A static Holstein distortion of the Hubbard model on the chain at n = 1/2

Spin-½ electrons move on an infinite one-dimensional lattice with sites A and B in each cell. Each cell's bonds, with the far end's cell offset in brackets, are A–B, B–A(1). Each site has two bonds.

  H = −Σ_bonds t T_ij + Σ_sites U d_i,

with T_ij = Σ_σ (c†_iσ c_jσ + h.c.), n_i = n_i↑ + n_i↓ and d_i = n_i↑ n_i↓. Here t = 1 and U = 16. There are n = 1/2 electrons per site, or 1 per cell, and e is the ground-state energy per site. A static distortion adds u n_i to H on A, and subtracts it on B, at an elastic cost Ku² per site, with |u| ≤ 4. For which K does the minimum of Φ = e(u) + Ku² provably lie at u ≠ 0, and where?

Bounds on e, Φ and |u| are rounded outwards (lower ones down, upper ones up), and the limits on K down. Gaps come from the printed numbers.

Lower bounds come from Anderson's argument. In a symmetry-averaged state equivalent terms have equal means, so one cell of H − μ Σ n_i has the same mean as any cluster operator h with the same total coefficient for each type of term. That mean is at least the lowest level of h over all particle numbers. All sites are equivalent. At u ≠ 0 only the symmetries that keep the distortion count, so some types split. The coefficients are optimized on the sites A0 B0 A1 B1, and then on A0 B0 A1 B1 A2 B2 A3, there with T_ij and S_i·S_j allowed on further pairs (S_i the spin at i), in 2 s a point. Sites are named by position, so B1 is site B of cell 1. Upper bounds are from matrix-product states of bond dimension up to 56. The gap between the two is given relative to the energy 0.6768 that the undistorted trial state gains over uncorrelated sites, filled at random so as to minimize just the on-site terms. At u = 0 these have energy 0.

At u = 0, with sites numbered from 1 as listed, the coefficients on four sites, at μ = −0.07, round to
  h = −(T_12 + T_34)/2 − T_23 + 6.9(d_1 + d_4)/2 + 25.1(d_2 + d_3)/2 − 0.14(n_1 + n_4)/2 + 0.28(n_2 + n_3)/2.
With 0, 1, 2, … electrons the lowest levels are about 0.00, −1.10, −1.453, −1.37, −0.39, 3.06, 6.53, 18.57, 32.28. The proved minimum gives e ≥ [−1.4532 − 0.07]/2 = −0.7616.

At u = 2, the coefficients on four sites, at μ = −0.84, round to
  h = −0.39 T_12 − T_23 − 0.61 T_34 + 2.89 d_1 + 13.11 d_3 + 12.62 d_2 + 3.38 d_4 + 0.18 n_1 + 2.66 n_3 − 1.22 n_2 + 0.06 n_4.
The levels are about 0.00, −1.56, −1.645, −1.45, 0.84, 3.99, 7.80, 19.34, 35.36. The proved minimum gives e ≥ [−1.6446 − 0.84]/2 = −1.2423.

The table's other lower bounds, including all those on 7 sites, come from separate certificates that are not shown. Unless stated otherwise, what follows uses the better lower bound in each row.
u | lower bound, 4 sites | lower bound, 7 sites | upper bound | gap
0 | −0.7616 | −0.6971 | −0.6768 | 3.0%
0.25 | −0.7710 | −0.7087 | – | –
0.5 | −0.7986 | −0.7423 | −0.7312 | 1.6%
1 | −0.9025 | −0.8629 | −0.8581 | 0.71%
1.5 | −1.0562 | −1.0306 | −1.0282 | 0.35%
2 | −1.2423 | −1.2257 | −1.2244 | 0.19%
2.5 | −1.4486 | −1.4375 | −1.4366 | 0.13%
3 | −1.6674 | −1.6597 | −1.6590 | 0.10%
4 | −2.1267 | −2.1224 | – | –

The lattice distorts if some trial state has Φ below the lower bound at u = 0:
  u = 0.5: (−0.6971 + 0.7312)/0.5² proves it for K < 0.136
  u = 1: (−0.6971 + 0.8581)/1² proves it for K < 0.161
  u = 1.5: (−0.6971 + 1.0282)/1.5² proves it for K < 0.147
  u = 2: (−0.6971 + 1.2244)/2² proves it for K < 0.131
  u = 2.5: (−0.6971 + 1.4366)/2.5² proves it for K < 0.118
  u = 3: (−0.6971 + 1.6590)/3² proves it for K < 0.106
So u ≠ 0 for every K < 0.161. The bound from four sites would reach K < 0.118. If the trial energy at u = 0 were exact, the limit would be 0.217.

A symmetry reverses u, and e is concave in u since H is linear in it. So between grid points e lies above the chords of the lower bounds. At K = 0.13 the best trial state has Φ ≤ −1.0282 + 0.13 × 1.5² ≤ −0.7357.
range of u | slope of the chord | Φ is at least | verdict
0 to 0.25 | −0.0464 | −0.7013 | excluded
0.25 to 0.5 | −0.1344 | −0.7098 | excluded
0.5 to 1 | −0.2412 | −0.7336 | excluded
1 to 1.5 | −0.3354 | −0.7439 | possible
1.5 to 2 | −0.3902 | −0.7382 | possible
2 to 2.5 | −0.4236 | −0.7057 | excluded
2.5 to 3 | −0.4444 | −0.6250 | excluded
3 to 4 | −0.4627 | −0.4897 | excluded
Solving for the crossings, and rounding outwards, leaves 1.03 ≤ |u| ≤ 1.64.

At K = 0.089, u = 2.5 gives Φ ≤ −0.8803, which leaves 2.22 ≤ |u| ≤ 2.6. At K = 0.3, u = 0 gives Φ ≤ −0.6768, which leaves |u| ≤ 0.44. At K = 0.8, u = 0 gives Φ ≤ −0.6768, which leaves |u| ≤ 0.2.